Building Bazley's bound for ¹Σ⁺, ³Σ⁺ and ³Π in BHeH⁶⁺ (line with spacings R and 2R, R = 1 bohr)

Two electrons move in the continuum around fixed nuclei: B, He and H lie on a line in that order, with spacings R and 2R, where R = 1. In atomic units Ĥ = h₁ + h₂ + 1/r₁₂, with h = −∇²/2 − 5/r_B − 2/r_He − 1/r_H. Energies omit the nuclear repulsion, 10/1 + 2/2 + 5/3 ≈ 12.667. The point group is C∞v, of whose rotations about the z axis only multiples of 45° are used to sort the states. In each of the sectors ¹Σ⁺ (totally symmetric), ³Σ⁺ and ³Π (transforming like x), the levels are E₀ ≤ E₁ ≤ …, with each multiplet counted once. Which configurations carry the lower bound on E₀?

Bounds are rounded outwards (lower ones down, upper ones up). Gaps and percentages come from the printed numbers.

The states of h below −1.65 are counted by the eigenvalues above 1 of its Birman–Schwinger kernel. Expanding that in 1950 Sturmians, with a bound on the rest, shows that eigenvalue number 28 is at most 0.979, so there are only 27: 9×σ + 5×π + 3×δ + φ. Gaussian orbitals |i⟩ approximate those, and 2×π + 3×σ more, marked °, allow for correlation. Bounds on their residuals prove h ≥ Σ eᵢ|i⟩⟨i| − 1.65(1 − P), where P projects on all 34. These are the main ones used below, with their radius about the centre of charge, their mean inverse distance from each kind of centre (which shows where they sit) and their e:

orbital | √⟨r²⟩ | ⟨1/r_B⟩ | ⟨1/r_He⟩ | ⟨1/r_H⟩ | e
1σ | 0.701 | 4.99 | 1.02 | 0.34 | −14.863
2σ | 0.701 | 1.28 | 2.34 | 0.46 | −7.111
1π | 1.08 | 1.33 | 0.93 | 0.35 | −5.177
3σ | 1.48 | 1.33 | 0.65 | 0.29 | −4.654
4σ | 1.4 | 0.92 | 1.06 | 0.66 | −3.772
2π | 1.6 | 0.77 | 0.83 | 0.44 | −3.200
3π | 2.3 | 0.65 | 0.54 | 0.29 | −2.612
6σ | 2.4 | 0.57 | 0.62 | 1.06 | −2.581
7σ | 2.7 | 0.64 | 0.41 | 0.24 | −2.367
4π | 2.6 | 0.47 | 0.49 | 0.53 | −2.051
6π° | 1.5 | 1.37 | 1.10 | 0.35 | −1.375
10σ° | 1.4 | 2.44 | 1.03 | 0.41 | −0.939
11σ° | 1.4 | 3.97 | 1.57 | 0.35 | −0.487
7π° | 1.4 | 2.16 | 1.00 | 0.36 | −0.185
12σ° | 1.5 | 1.64 | 3.17 | 0.44 | −0.021

Without repulsion a configuration has its bare energy, the sum of its e. A state with an electron outside P is only known to lie above −14.863 − 1.65 = −16.513, a ceiling on every bound from these orbitals. Bazley's projection restores part of the repulsion: by Cauchy–Schwarz, 1/r₁₂ is at least the operator that is (Q r₁₂ Q)⁻¹ on a set Q of configurations and 0 elsewhere, so that replacement lowers every level. A bound is set either by an eigenvalue of the matrix inside Q or by something left outside. Q starts from the lowest configuration. Each later step adds the lowest one outside if that holds the bound down, and otherwise the one that gains most at that step. The first few give a certificate: with their bare energies D on a diagonal and a rounded matrix M ≥ Q r₁₂ Q, completing squares in D + M⁻¹ − x leaves as many negative ones as there are eigenvalues below x. That is done with the exact M⁻¹ and shown rounded, without terms under 0.0005, and rounding M and x can leave it a little below the table's row for the same configurations. The conclusions use each table's last row, and not these short certificates.

¹Σ⁺ has 12·13/2 (σ⊗σ) + 7·8/2 (π⊗π) + 3·4/2 (δ⊗δ) + 1·2/2 (φ⊗φ) = 113 configurations. From above, 128 correlated Gaussians give −26.7558, which leaves 2.9702 to recover from bare (1σ)².

added to Q | its bare energy | bound set by | E₀ ≥ | recovered
(1σ)² | −14.863 − 14.863 = −29.726 | Q's matrix | −27.453 | 76.5%
1σ 3σ | −14.863 − 4.654 = −19.517 | Q's matrix | −27.405 | 78.1%
1σ 11σ° | −14.863 − 0.487 = −15.350 | Q's matrix | −27.346 | 80.1%
1σ 7σ | −14.863 − 2.367 = −17.230 | Q's matrix | −27.306 | 81.5%
1σ 2σ | −14.863 − 7.111 = −21.974 | Q's matrix | −27.273 | 82.6%
1σ 12σ° | −14.863 − 0.021 = −14.884 | Q's matrix | −27.241 | 83.7%
1σ 4σ | −14.863 − 3.772 = −18.635 | Q's matrix | −27.223 | 84.3%
all 113 |  | Q's matrix | −27.055 | 89.9%

For the first three, with x = −27.353:

rows of M | rows of M⁻¹, to four decimals | diagonal of D + M⁻¹ − x
0.441  −0.105  −0.090 | 2.3874  0.2714  0.2705 | 0.0144
−0.105  1.097  −0.174 | 0.2714  0.9692  0.1992 | 8.8052
−0.090  −0.174  0.969 | 0.2705  0.1992  1.0929 | 13.0959

The quadratic form is about 13.096(v₃ + 0.021v₁ + 0.015v₂)² + 8.802(v₂ + 0.030v₁)² + 0.0007v₁². Outside Q nothing is below 1σ 2σ at −21.974, so E₀ ≥ −27.353, against the table's −27.346.

³Σ⁺ has 12·11/2 (σ⊗σ) + 7·6/2 (π⊗π) + 3·2/2 (δ⊗δ) = 90 configurations. From above, 256 correlated Gaussians give −20.9021, which leaves 1.0719 to recover from bare 1σ 2σ.

added to Q | its bare energy | bound set by | E₀ ≥ | recovered
1σ 2σ | −14.863 − 7.111 = −21.974 | Q's matrix | −21.024 | 88.6%
1σ 4σ | −14.863 − 3.772 = −18.635 | Q's matrix | −21.003 | 90.6%
1σ 6σ | −14.863 − 2.581 = −17.444 | Q's matrix | −20.993 | 91.5%
1σ 10σ° | −14.863 − 0.939 = −15.802 | Q's matrix | −20.979 | 92.8%
2σ 3σ | −7.111 − 4.654 = −11.765 | Q's matrix | −20.973 | 93.4%
2σ 10σ° | −7.111 − 0.939 = −8.050 | Q's matrix | −20.967 | 93.9%
1σ 3σ | −14.863 − 4.654 = −19.517 | Q's matrix | −20.964 | 94.2%
all 90 |  | Q's matrix | −20.928 | 97.6%

For the first three, with x = −20.995:

rows of M | rows of M⁻¹, to four decimals | diagonal of D + M⁻¹ − x
1.053  −0.215  −0.119 | 0.9888  0.1513  0.0729 | 0.0098
−0.215  1.642  −0.491 | 0.1513  0.6681  0.1314 | 3.0281
−0.119  −0.491  2.634 | 0.0729  0.1314  0.4074 | 3.9584

The quadratic form is about 3.958(v₃ + 0.018v₁ + 0.033v₂)² + 3.024(v₂ + 0.049v₁)² + 0.0011v₁². Outside Q nothing is below 1σ 3σ at −19.517, so E₀ ≥ −20.995, against the table's −20.993.

³Π has 12·7 (σ⊗π) + 7·3 (π⊗δ) + 3·1 (δ⊗φ) = 108 configurations. From above, 256 correlated Gaussians give −18.9003, which leaves 1.1397 to recover from bare 1σ 1π.

added to Q | its bare energy | bound set by | E₀ ≥ | recovered
1σ 1π | −14.863 − 5.177 = −20.040 | Q's matrix | −19.046 | 87.2%
1σ 3π | −14.863 − 2.612 = −17.475 | Q's matrix | −19.024 | 89.1%
1σ 6π° | −14.863 − 1.375 = −16.238 | Q's matrix | −19.005 | 90.8%
1σ 7π° | −14.863 − 0.185 = −15.048 | Q's matrix | −18.996 | 91.6%
1σ 2π | −14.863 − 3.200 = −18.063 | Q's matrix | −18.985 | 92.6%
1π 3σ | −5.177 − 4.654 = −9.831 | Q's matrix | −18.979 | 93.1%
1σ 4π | −14.863 − 2.051 = −16.914 | Q's matrix | −18.974 | 93.5%
all 108 |  | Q's matrix | −18.936 | 96.9%

For the first three, with x = −19.006:

rows of M | rows of M⁻¹, to four decimals | diagonal of D + M⁻¹ − x
1.007  −0.245  −0.121 | 1.0543  0.1682  0.1689 | 0.0203
−0.245  2.045  −0.507 | 0.1682  0.5700  0.2455 | 2.1010
−0.121  −0.507  1.260 | 0.1689  0.2455  0.9087 | 3.6767

The quadratic form is about 3.677(v₃ + 0.046v₁ + 0.067v₂)² + 2.085(v₂ + 0.075v₁)² + 0.0007v₁². Outside Q nothing is below 1σ 2π at −18.063, so E₀ ≥ −19.006, against the table's −19.005.

Taking out of the full Q every configuration with an orbital of one symmetry lowers the bounds by:

orbitals | ¹Σ⁺ | ³Σ⁺ | ³Π
σ | 2.671 (to bare (1σ)²) | 1.046 (to bare 1σ 2σ) | 1.104 (to bare 1σ 1π)
π | 0.062 | 0.008 | 1.104 (to bare 1σ 1π)
δ | under 0.001 | under 0.001 | 0.004
φ | under 0.001 | unused | under 0.001

The full bounds took 33 s. In the vector that attains each (uncertified), the slack comes from the projected repulsion and from replacing h by e. Those two parts reach from the unrounded bound up to that vector's own true energy, and so need not add up to the gap to the Gaussians' upper bound. That gap is also given relative to the ionization energy (the ion's ground energy, from a separate trial function, less this level's upper bound: −14.854 + 26.755 = 11.901 for ¹Σ⁺, −14.854 + 20.902 = 6.048 for ³Σ⁺, −14.854 + 18.900 = 4.046 for ³Π).

sector | leading weights | true − projected repulsion | ⟨h₁ + h₂⟩ − bare | gap
¹Σ⁺ | (1σ)² 0.992, 1σ 2σ 0.0024, 1σ 3σ 0.0019 | 2.8761 − 2.5875 = 0.2886 | 0.0333 | 0.2992 (2.5%)
³Σ⁺ | 1σ 2σ 0.993, 1σ 4σ 0.0037, 1σ 6σ 0.00076 | 1.0334 − 1.0187 = 0.0147 | 0.0165 | 0.0259 (0.43%)
³Π | 1σ 1π 0.980, 1σ 2π 0.0079, 1σ 3π 0.0075 | 1.0733 − 1.0499 = 0.0234 | 0.0229 | 0.0357 (0.88%)